Which solvable potential comes closest to the Gaussian well?

In the continuum in three dimensions, H = −∇² + V(r) (ħ = 1, mass ½), with V(r) = −60e^(−r²). With n radial nodes, bound the level (n = 0, ℓ = 3) by pointwise comparison with solvable potentials. Errors, in brackets, are relative to the binding energy.

Bounds are rounded outwards (lower ones down, upper ones up). Errors and the gap come from the printed numbers.

Let U be V plus the centrifugal term. If U − W ≥ c everywhere, min–max puts each level above c plus W's level, and U − W ≤ c puts it below. Each c is proved in interval arithmetic, for rounded parameters. Only some of the forms tried are listed. On each side the last is the best, leaving aside any that barely improves on a simpler one. Errors are measured from the middle of the node count's interval.

For n = 0, ℓ = 3, U = −60e^(−r²) + 12/r², and a validated node count gives −4.450 < E < −4.449.
- The Morse form, W = α²b²(e^(−2α(r − s)) − 2e^(−α(r − s))), has the level −α²(b − n − ½)² if b > n + ½, on the whole line, which only lowers it. With α = 2.7, s = 0.764 and b = 1.34: W = 13.089924[e^(−5.4(r − 0.764)) − 2e^(−2.7(r − 0.764))] and U − W ≥ −0.024, tightest at r ≈ 0.45, 0.90 and ∞. Adding −(2.7·0.84)² ≈ −5.144 gives E ≥ −5.17 (16%).
- The oscillator form, W = s(s − 1)/r² + b²r², has the level b(4n + 2s + 1). With s = 4 and b = 4.93: W = 12/r² + 24.3049r² and U − W ≤ −46.268, tightest at r ≈ 0.95. Adding 4.93·9 ≈ 44.370 gives E ≤ −1.89 (58%).
- The Kratzer form, W = s(s − 1)/r² − b/r, has the level −b²/(2n + 2s)². With s = 6.2 and b = 83.6: W = 32.24/r² − 83.6/r and U − W ≤ 41.405, tightest at r ≈ 0.66 and 1.2. Adding −(83.6/12.4)² ≈ −45.454 gives E ≤ −4.04 (9.2%).
- The Pöschl–Teller form, W = α²s(s − 1)/sinh²(αr) − α²b(b + 1) sech²(αr), has the level −α²(b − s − 2n)² if b > s + 2n. With α = 1.1, s = 4.2 and b = 7.17: W = 16.2624/sinh²(1.1r) − 70.880469 sech²(1.1r) and U − W ≤ 6.37, tightest at r ≈ 0.67 and 1.3. Adding −(1.1·2.97)² ≈ −10.673 gives E ≤ −4.30 (3.4%).
- From above, the search found no gain from moving s away from 4 in the oscillator form.
The gap is 20%. This is how far the two best curves lie from U:
r | 0.51 | 0.71 | 0.97 | 1.3 | 1.7
probability inside r | 2% | 15% | 49% | 85% | 98%
Morse, below | 0.28 | 0.35 | 0.07 | 1.49 | 2.85
Pöschl–Teller, above | 0.53 | 0.02 | 0.11 | 0.01 | 0.75